Choosing among the T1 and T2′ conditions

Example 1: TiH₄ with its Ti–H5 bond stretched to 4.00 Å (singlet), in 6-31G

TiH₄, tetrahedral at the metal, with its Ti–H5 bond stretched from 1.73 to 4.00 Å. Its nuclei are fixed at these points, in Å:
Ti 0 0.087 0
H2 0.816 0.664 1.413
H3 −1.631 0.664 0
H4 0.816 0.664 −1.413
H5 0 −3.913 0
We keep 8 electrons in 26 localized RHF/6-31G orbitals, and freeze 18 core electrons. Filled in Hartree–Fock: 1 = σ(Ti–H2), 2 = σ(Ti–H3), 3 = σ(Ti–H4), 4 = σ(Ti–H5). Empty: 5 = d(Ti), 6 = d′(Ti), 7 = σ*(Ti–H2), 8 = σ*(Ti–H3), 9 = σ*(Ti–H4), 10 = σ*(Ti–H5). Outer (empty, and beyond the valence shells): 11–22 = s, px, py, pz, px′, py′, pz′, dxy, dyz, dz², dxz, dx²−y² on Ti; 23 = s on H2; 24 = s on H3; 25 = s on H4; 26 = s on H5.

H is the Hamiltonian in these orbitals, defined by its integrals rounded to doubles, and E₀ is its lowest singlet energy, in this finite basis and not the continuum. Energies are in millihartree, measured from the Hartree–Fock energy, rounded to −850.30741 hartree. Hartree–Fock means the solution that our iterations reach, which need not be the lowest. Bounds are proved, rounding errors included, and other numbers are only computed. The bounds are rounded outwards, and the windows between them come from the printed numbers. A solve can stop short of its optimum, usually by under 0.1 millihartree, so two solves of the same program can differ slightly.

A lower bound L comes from a semidefinite program that writes H − L as a sum of squares, plus terms that vanish at this electron number and spin. The P, Q and G conditions supply the squares O†O in which O is a sum of terms a_p a_q (P), of terms a†_p a†_q (Q), or of terms a†_p a_q and a constant (G). The T2′ condition supplies (C + u)†(C + u) + (C + v)(C + v)†, whose three-body parts cancel. Here C is a sum of cubic terms a†_p a_q a_r, and u and v are sums of single annihilators. The T1 condition supplies C†C + CC† with C a sum of terms a_p a_q a_r. For a singlet, T1 and T2′ each split by the spin of C, into a doublet and a quartet part. The quartet part of T2′ has no u or v, so it is plain T2. The dual program minimizes the energy over one- and two-electron density matrices that give the vanishing terms a zero mean and no allowed square a negative one. No real state need have these relaxed density matrices. A square's mean is a quadratic form in its coefficients, so each condition says that this form's matrix has no negative eigenvalue. To write it, we normal-order the terms with respect to Hartree–Fock, and count distinct products of spin-orbital operators as orthonormal.

An upper bound comes from a trial state, for which we try two or more choices of orbitals and starting point, suggested by a rough solve with the whole T2′ doublet, and keep the most promising. Apart from the bound, we compute the state's second-order perturbation correction, from a random sample of its terms if there are too many to sum.

A selected-CI trial state of about 500,000 determinants in natural orbitals gives E₀ ≤ −264.4, and second-order perturbation theory would lower its energy by 0.38. P, Q and G give E₀ ≥ −287.1, so the window between the bounds is 22.7 wide.

P, Q, G and the whole T2′ doublet give E₀ ≥ −267.0, a window of 2.6. All of T1 and the T2 quartet add less than 0.1 to that.

In full, the cubic conditions have 5850 rows (T1 doublet), 2600 rows (T1 quartet), 17576 rows (T2′ doublet) and 8450 rows (T2 quartet), one for each independent cubic term. We now start again without them, and add only some at a time, chosen by where their three orbital indices lie. Each round tries several additions, and keeps the one that gains most per new row. We stop after nine rounds, or sooner if we have fewer than four additions to try, or if what is left to gain is under 3% of the rise from our first bound to the whole T2′ doublet's. The sets of orbitals are these.
set | what it holds | orbitals
occupied | the filled orbitals | 1–4
empty | the empty orbitals | 5–26
valence | the valence orbitals | 1–10
correlated | the orbitals whose occupation changes most in the trial state | 1–4, 7–10, 13

Before trying a change, we find the lowest and the fifth-lowest eigenvalue of the enlarged matrix at the present relaxed density matrices, in thousandths. A negative eigenvalue is a violation, and any above −0.05 is shown as 0.

For each cubic condition we consider all its rows, those with a repeated index, and those with at least one, two or three indices in each set. A round's candidates are the ones that would add at least 20 rows and at least 25% to our cubic rows, with only one of each size for each condition. If there are more than nine, we make a quick estimate of the lowest eigenvalue with each, and try the six with the lowest ratio of that to √(new rows), and three others at random.

Round 1. We try 9 of the 54 candidates.
addition | new rows | lowest eigenvalue | fifth
(a) T1 quartet, at least one index in the empty set | 2596 | −1.5 | 0
(b) T2′ doublet, at least one index in the occupied set | 6928 | −31.2 | −15.6
(c) T2′ doublet, at least two indices in the empty set | 16456 | −24.0 | −9.1
(d) T2′ doublet, all three indices in the valence set | 1000 | −15.9 | −9.4
(e) T2′ doublet, at least two indices in the valence set | 5800 | −32.4 | −18.6
(f) T2′ doublet, all three indices in the correlated set | 729 | −14.5 | −7.9
(g) T2′ doublet, at least two indices in the correlated set | 4860 | −28.7 | −17.5
(h) T2′ doublet, at least one index in the correlated set | 12663 | −36.0 | −21.3
(i) T2 quartet, at least one index in the empty set | 8426 | −8.2 | −7.3
Gains (here and below, from the unrounded bounds), largest first: (h) 19.7, (e) 16.4, (b) 15.5, (c) 13.6, (g) 12.1, (i) 4.7, (d) 3.0, (f) 1.5, (a) 0.00.
We add (d), which gives E₀ ≥ −284.1, a window of 19.7.

Round 2, with 1000 rows of T2′ doublet. We try 9 of the 44 candidates.
addition | new rows | lowest eigenvalue | fifth
(a) T1 doublet, all three indices in the valence set | 330 | 0 | 0
(b) T1 doublet, at least one index in the correlated set | 4218 | −5.1 | −2.9
(c) T1 doublet, a repeated index | 650 | 0 | 0
(d) T2′ doublet, at least one index in the occupied set | 6144 | −19.8 | −8.7
(e) T2′ doublet, at least two indices in the valence set | 4800 | −15.5 | −10.1
(f) T2′ doublet, at least one index in the valence set | 12480 | −23.0 | −12.8
(g) T2′ doublet, at least two indices in the correlated set | 3964 | −14.5 | −9.8
(h) T2′ doublet, at least one index in the correlated set | 11671 | −22.8 | −12.8
(i) T2′ doublet, a repeated index | 1696 | −7.5 | −4.0
Gains, largest first: (f) 16.9, (h) 16.8, (d) 14.0, (e) 13.4, (g) 11.8, (i) 4.7, (b) 1.1, (a) 0.00, (c) 0.00.
We add (g), which gives E₀ ≥ −272.3, a window of 7.9.

Round 3, with 4964 rows of T2′ doublet. We try 9 of the 30 candidates.
addition | new rows | lowest eigenvalue | fifth
(a) T1 doublet, at least two indices in the valence set | 1930 | −0.7 | 0
(b) T1 doublet, at least two indices in the correlated set | 1617 | −1.6 | 0
(c) T2′ doublet, at least one index in the occupied set | 3420 | −3.8 | −1.9
(d) T2′ doublet, in full | 12612 | −5.1 | −2.5
(e) T2′ doublet, at least two indices in the valence set | 1632 | −1.8 | −1.5
(f) T2′ doublet, at least one index in the valence set | 8562 | −4.9 | −2.4
(g) T2′ doublet, at least one index in the correlated set | 7707 | −4.4 | −2.3
(h) T2 quartet, at least two indices in the valence set | 2770 | −0.2 | 0
(i) T2 quartet, at least two indices in the correlated set | 2313 | 0 | 0
Gains, largest first: (d) 5.3, (f) 5.1, (g) 5.0, (c) 3.7, (e) 2.3, (a) 0.03, (b) 0.03, (h) 0.03, (i) 0.03.
We add (e), which gives E₀ ≥ −270.1, a window of 5.7.

Round 4, with 6596 rows of T2′ doublet. We try 9 of the 27 candidates.
addition | new rows | lowest eigenvalue | fifth
(a) T1 doublet, at least one index in the empty set | 5830 | −0.8 | −0.6
(b) T1 doublet, at least one index in the valence set | 4490 | −0.4 | 0
(c) T1 doublet, in full | 5850 | −0.8 | −0.6
(d) T1 quartet, at least one index in the correlated set | 1920 | 0 | 0
(e) T2′ doublet, at least one index in the occupied set | 2700 | −2.5 | −0.6
(f) T2′ doublet, in full | 10980 | −2.9 | −1.0
(g) T2′ doublet, at least one index in the valence set | 6930 | −2.8 | −0.9
(h) T2′ doublet, at least one index in the correlated set | 6255 | −2.8 | −0.9
(i) T2 quartet, at least two indices in the correlated set | 2313 | −0.4 | 0
Gains, largest first: (f) 3.0, (g) 2.9, (h) 2.8, (e) 2.1, (a) 0.00, (b) 0.00, (c) 0.00, (d) 0.00, (i) 0.00.
We add (e), which gives E₀ ≥ −268.0, a window of 3.6.

In round 5 we try 9 of the 20 candidates, but none gains as much as 0.03, so we stop.

Example 2: disulfane, in 6-31G

The definitions and methods carry over from above, with every symbol now referring to this example.

Disulfane (H₂S₂, SMILES SS, with its heavy atoms numbered from the left). Its nuclei are fixed at these points, in Å:
S1 0.07 1.02 0.052
S2 −0.07 −1.02 0.052
H3 −0.9 1.277 −0.836
H4 0.9 −1.277 −0.836
We keep 14 electrons in 20 localized RHF/6-31G orbitals, and freeze 20 core electrons. Filled in Hartree–Fock: 1 = sp(S1), 2 = p(S1), 3 = σ(S1–S2), 4 = σ(S1–H3), 5 = sp(S2), 6 = p(S2), 7 = σ(S2–H4). Empty: 8 = σ*(S1–S2), 9 = σ*(S1–H3), 10 = σ*(S2–H4). Outer (empty, and beyond the valence shells): 11–14 = s, px, py, pz on S1; 15–18 = s, px, py, pz on S2; 19 = s on H3; 20 = s on H4.

Energies are in millihartree, measured from the Hartree–Fock energy, rounded to −796.08600 hartree.

A selected-CI trial state of about 1 million determinants in localized orbitals gives E₀ ≤ −130.2, and second-order perturbation theory would lower its energy by 0.24. P, Q and G give E₀ ≥ −167.8, so the window between the bounds is 37.6 wide.

P, Q, G and the whole T2′ doublet give E₀ ≥ −131.4, a window of 1.2. All of T1 and the T2 quartet add less than 0.1 to that.

In full, the cubic conditions have 2660 rows (T1 doublet), 1140 rows (T1 quartet), 8000 rows (T2′ doublet) and 3800 rows (T2 quartet), one for each independent cubic term. The sets of orbitals are these.
set | what it holds | orbitals
occupied | the filled orbitals | 1–7
S2 | the orbitals that involve S2 | 3, 5–8, 10, 15–18
valence | the valence orbitals | 1–10
correlated | the orbitals whose occupation changes most in the trial state | 3, 4, 7–10

Round 1. We try 9 of the 43 candidates.
addition | new rows | lowest eigenvalue | fifth
(a) T1 doublet, at least two indices in the valence set | 1330 | −6.7 | −5.3
(b) T1 quartet, at least one index in the valence set | 1020 | −3.4 | −2.7
(c) T2′ doublet, at least two indices in the occupied set | 2254 | −19.0 | −9.0
(d) T2′ doublet, at least one index in the occupied set | 5803 | −21.1 | −16.3
(e) T2′ doublet, all three indices in the valence set | 1000 | −10.7 | −7.8
(f) T2′ doublet, at least two indices in the valence set | 4000 | −21.3 | −15.8
(g) T2′ doublet, at least one index in the valence set | 7000 | −22.7 | −17.6
(h) T2′ doublet, at least one index in the correlated set | 5256 | −20.1 | −15.5
(i) T2 quartet, all three indices in the correlated set | 90 | −1.0 | 0
Gains (here and below, from the unrounded bounds), largest first: (g) 36.2, (d) 35.4, (f) 30.0, (h) 26.9, (c) 21.1, (a) 6.8, (e) 5.7, (b) 3.5, (i) 0.06.
We add (c), which gives E₀ ≥ −146.6, a window of 16.4.

Round 2, with 2254 rows of T2′ doublet. We try 9 of the 29 candidates.
addition | new rows | lowest eigenvalue | fifth
(a) T1 doublet, at least two indices in the correlated set | 574 | −0.6 | 0
(b) T1 quartet, at least one index in the correlated set | 776 | −1.2 | −0.9
(c) T2′ doublet, all three indices in the S2 set | 648 | −4.7 | −2.6
(d) T2′ doublet, at least two indices in the S2 set | 2736 | −5.9 | −3.5
(e) T2′ doublet, at least two indices in the valence set | 1746 | −4.9 | −2.9
(f) T2′ doublet, at least one index in the valence set | 4746 | −7.2 | −5.1
(g) T2′ doublet, at least two indices in the correlated set | 1026 | −3.7 | −2.2
(h) T2′ doublet, at least one index in the correlated set | 3546 | −6.3 | −3.9
(i) T2 quartet, at least two indices in the correlated set | 804 | −0.9 | −0.5
Gains, largest first: (f) 15.1, (h) 12.6, (e) 8.8, (d) 8.5, (c) 5.4, (g) 4.7, (b) 0.38, (i) 0.17, (a) 0.00.
We add (c), which gives E₀ ≥ −141.2, a window of 11.0.

Round 3, with 2902 rows of T2′ doublet. We try 9 of the 25 candidates.
addition | new rows | lowest eigenvalue | fifth
(a) T1 doublet, at least one index in the correlated set | 1750 | −2.0 | −0.8
(b) T1 quartet, at least one index in the occupied set | 854 | −1.1 | −0.5
(c) T2′ doublet, at least one index in the occupied set | 3117 | −4.7 | −2.7
(d) T2′ doublet, at least two indices in the valence set | 1450 | −3.6 | −2.1
(e) T2′ doublet, at least one index in the valence set | 4162 | −5.6 | −3.4
(f) T2′ doublet, at least two indices in the correlated set | 826 | −2.5 | −1.6
(g) T2′ doublet, at least one index in the correlated set | 3058 | −4.9 | −2.9
(h) T2′ doublet, in full | 5098 | −5.7 | −3.5
(i) T2 quartet, at least one index in the valence set | 3350 | −1.7 | −1.1
Gains, largest first: (h) 9.8, (e) 9.7, (c) 9.3, (g) 8.2, (d) 5.8, (f) 3.2, (i) 1.3, (a) 0.72, (b) 0.25.
We add (d), which gives E₀ ≥ −135.5, a window of 5.3.

Round 4, with 4352 rows of T2′ doublet. We try 9 of the 17 candidates.
addition | new rows | lowest eigenvalue | fifth
(a) T1 doublet, at least two indices in the valence set | 1330 | −0.4 | 0
(b) T1 doublet, at least one index in the valence set | 2330 | −0.8 | −0.5
(c) T1 doublet, in full | 2660 | −0.9 | −0.6
(d) T2′ doublet, at least one index in the occupied set | 1908 | −2.4 | −1.0
(e) T2′ doublet, at least one index in the S2 set | 3000 | −1.1 | −0.7
(f) T2′ doublet, at least one index in the valence set | 2712 | −2.4 | −1.2
(g) T2′ doublet, at least one index in the correlated set | 1608 | −1.4 | −0.9
(h) T2′ doublet, in full | 3648 | −2.7 | −1.3
(i) T2 quartet, at least one index in the correlated set | 2526 | −0.1 | 0
Gains, largest first: (f) 4.0, (h) 4.0, (d) 3.7, (g) 2.5, (e) 2.3, (c) 0.58, (b) 0.42, (a) 0.02, (i) 0.00.
We add (d), which gives E₀ ≥ −131.8, a window of 1.6.

Example 3: cis-diazene with its N3–H4 bond stretched to 1.20 Å, in 6-31G

The definitions and methods carry over from above, with every symbol now referring to this example.

cis-diazene (H₂N₂, SMILES [H]/N=N\[H], with its heavy atoms numbered from the left), with its N3–H4 bond stretched from 1.04 to 1.20 Å. Its nuclei are fixed at these points, in Å:
H1 −0.831 −1.084 0
N2 0.1 −0.611 0
N3 0.144 0.593 0
H4 −0.883 1.213 0
We keep 12 electrons in 20 localized RHF/6-31G orbitals, and freeze 4 core electrons. Filled in Hartree–Fock: 1 = σ(H1–N2), 2 = sp(N2), 3 = σ(N2–N3), 4 = πz(N2–N3), 5 = sp(N3), 6 = σ(N3–H4). Empty: 7 = σ*(H1–N2), 8 = σ*(N2–N3), 9 = πz*(N2–N3), 10 = σ*(N3–H4). Outer (empty, and beyond the valence shells): 11 = s on H1; 12–15 = s, px, py, pz on N2; 16–19 = s, px, py, pz on N3; 20 = s on H4.

Energies are in millihartree, measured from the Hartree–Fock energy, rounded to −109.89723 hartree.

A selected-CI trial state of about 1 million determinants in localized orbitals gives E₀ ≤ −254.3, and second-order perturbation theory would lower its energy by 0.45. P and G alone give E₀ ≥ −349.2, so the window between the bounds is 94.9 wide.

P, Q, G and the whole T2′ doublet give E₀ ≥ −257.0, a window of 2.7. All of T1 and the T2 quartet add less than 0.1 to that.

In full, the cubic conditions have 2660 rows (T1 doublet), 1140 rows (T1 quartet), 8000 rows (T2′ doublet) and 3800 rows (T2 quartet), one for each independent cubic term. The sets of orbitals are these.
set | what it holds | orbitals
occupied | the filled orbitals | 1–6
N2 | the orbitals that involve N2 | 1–4, 7–9, 12–15
empty | the empty orbitals | 7–20
correlated | the orbitals whose occupation changes most in the trial state | 4, 6, 9, 10

We also try Q in every round until we add it.

Round 1. We try Q and 9 of the 54 candidates.
addition | new rows | lowest eigenvalue | fifth
(a) Q, in full | 400 | −130.2 | −16.0
(b) T1 doublet, all three indices in the N2 set | 440 | −86.8 | −82.1
(c) T1 doublet, all three indices in the correlated set | 20 | −19.1 | 0
(d) T1 doublet, a repeated index | 380 | −125.8 | −125.4
(e) T1 quartet, all three indices in the empty set | 364 | 0 | 0
(f) T2′ doublet, at least one index in the empty set | 7784 | −72.8 | −51.6
(g) T2′ doublet, all three indices in the correlated set | 64 | −38.4 | −17.2
(h) T2′ doublet, a repeated index | 1160 | −155.6 | −128.6
(i) T2 quartet, at least one index in the empty set | 3710 | −74.3 | −30.7
(j) T2 quartet, all three indices in the correlated set | 24 | −29.3 | 0
Gains (here and below, from the unrounded bounds), largest first: (f) 86.4, (i) 41.7, (h) 31.6, (a) 27.3, (b) 17.6, (d) 16.0, (g) 3.1, (j) 1.7, (c) 1.0, (e) 0.00.
We add (j), which gives E₀ ≥ −347.6, a window of 93.3.

Round 2, with 24 rows of T2 quartet. We try Q and 9 of the 53 candidates.
addition | new rows | lowest eigenvalue | fifth
(a) Q, in full | 400 | −116.1 | −16.0
(b) T1 doublet, all three indices in the N2 set | 440 | −81.4 | −76.4
(c) T1 doublet, at least two indices in the N2 set | 1529 | −86.5 | −81.8
(d) T1 doublet, all three indices in the correlated set | 20 | −0.5 | 0
(e) T1 doublet, a repeated index | 380 | −111.3 | −111.0
(f) T2′ doublet, all three indices in the correlated set | 64 | −23.0 | −6.4
(g) T2′ doublet, a repeated index | 1160 | −141.2 | −114.5
(h) T2 quartet, all three indices in the occupied set | 88 | −27.5 | −6.6
(i) T2 quartet, all three indices in the empty set | 1272 | −2.3 | −0.7
(j) T2 quartet, at least two indices in the correlated set | 352 | −65.2 | −13.7
Gains, largest first: (g) 29.9, (c) 27.2, (a) 25.6, (b) 16.1, (e) 14.4, (j) 10.6, (h) 2.6, (f) 1.6, (i) 0.60, (d) 0.00.
We add (a), which gives E₀ ≥ −322.0, a window of 67.7.

Round 3, with 24 rows of T2 quartet and 400 rows of Q. We try 9 of the 53 candidates.
addition | new rows | lowest eigenvalue | fifth
(a) T1 doublet, all three indices in the occupied set | 70 | 0 | 0
(b) T2′ doublet, at least two indices in the occupied set | 1728 | −20.2 | −11.6
(c) T2′ doublet, at least one index in the occupied set | 5256 | −30.9 | −22.3
(d) T2′ doublet, all three indices in the N2 set | 1331 | −14.6 | −9.1
(e) T2′ doublet, at least two indices in the empty set | 6272 | −22.7 | −14.4
(f) T2′ doublet, all three indices in the correlated set | 64 | −4.9 | 0
(g) T2′ doublet, at least two indices in the correlated set | 832 | −12.5 | −8.9
(h) T2′ doublet, at least one index in the correlated set | 3904 | −24.8 | −18.0
(i) T2 quartet, all three indices in the occupied set | 88 | −2.8 | −1.7
Gains, largest first: (c) 61.7, (e) 41.1, (h) 33.4, (b) 31.7, (d) 12.5, (g) 5.2, (i) 0.45, (f) 0.08, (a) 0.00.
We add (b), which gives E₀ ≥ −290.3, a window of 36.0.

Round 4, with 24 rows of T2 quartet, 400 rows of Q and 1728 rows of T2′ doublet. We try 9 of the 36 candidates.
addition | new rows | lowest eigenvalue | fifth
(a) T1 doublet, at least two indices in the empty set | 2086 | −0.6 | −0.2
(b) T1 doublet, in full | 2660 | −4.4 | −2.9
(c) T1 quartet, at least two indices in the empty set | 910 | −1.8 | −0.5
(d) T2′ doublet, at least one index in the occupied set | 3528 | −10.2 | −7.3
(e) T2′ doublet, all three indices in the N2 set | 931 | −7.0 | −4.1
(f) T2′ doublet, at least two indices in the N2 set | 3430 | −9.6 | −6.3
(g) T2′ doublet, at least two indices in the correlated set | 512 | −5.7 | −3.3
(h) T2′ doublet, at least one index in the correlated set | 2816 | −10.6 | −6.5
(i) T2′ doublet, a repeated index | 812 | −4.7 | −3.3
Gains, largest first: (d) 30.0, (f) 21.1, (h) 21.1, (e) 11.8, (i) 9.0, (g) 7.1, (b) 5.7, (c) 0.34, (a) 0.01.
We add (g), which gives E₀ ≥ −283.2, a window of 28.9.

Round 5, with 24 rows of T2 quartet, 400 rows of Q and 2240 rows of T2′ doublet. We try 9 of the 33 candidates.
addition | new rows | lowest eigenvalue | fifth
(a) T1 doublet, at least two indices in the occupied set | 574 | −0.2 | 0
(b) T1 doublet, at least one index in the correlated set | 1300 | −1.6 | −0.8
(c) T1 quartet, in full | 1140 | −1.6 | −1.0
(d) T2′ doublet, at least two indices in the N2 set | 3168 | −7.5 | −4.1
(e) T2′ doublet, all three indices in the N2 set | 864 | −5.8 | −3.3
(f) T2′ doublet, at least one index in the N2 set | 5184 | −8.6 | −5.2
(g) T2′ doublet, in full | 5760 | −8.8 | −5.6
(h) T2′ doublet, at least one index in the correlated set | 2304 | −6.1 | −3.8
(i) T2′ doublet, a repeated index | 696 | −3.7 | −1.8
Gains, largest first: (g) 26.2, (f) 23.9, (d) 18.1, (h) 14.0, (e) 11.5, (i) 7.9, (c) 0.59, (b) 0.43, (a) 0.00.
We add (e), which gives E₀ ≥ −271.7, a window of 17.4.

Round 6, with 24 rows of T2 quartet, 400 rows of Q and 3104 rows of T2′ doublet. We try 9 of the 27 candidates.
addition | new rows | lowest eigenvalue | fifth
(a) T2′ doublet, at least one index in the occupied set | 2628 | −4.4 | −2.2
(b) T2′ doublet, at least two indices in the N2 set | 2304 | −2.2 | −1.5
(c) T2′ doublet, at least one index in the N2 set | 4320 | −4.4 | −2.6
(d) T2′ doublet, all three indices in the empty set | 2268 | −1.7 | −1.1
(e) T2′ doublet, in full | 4896 | −5.6 | −2.7
(f) T2′ doublet, at least one index in the correlated set | 1980 | −3.9 | −2.0
(g) T2 quartet, all three indices in the empty set | 1272 | 0 | 0
(h) T2 quartet, at least two indices in the empty set | 2984 | −0.3 | −0.2
(i) T2 quartet, in full | 3776 | −0.7 | −0.4
Gains, largest first: (e) 14.7, (a) 13.5, (c) 12.4, (f) 9.4, (b) 6.6, (d) 4.1, (g) 0.00, (h) 0.00, (i) 0.00.
We add (a), which gives E₀ ≥ −258.2, a window of 3.9.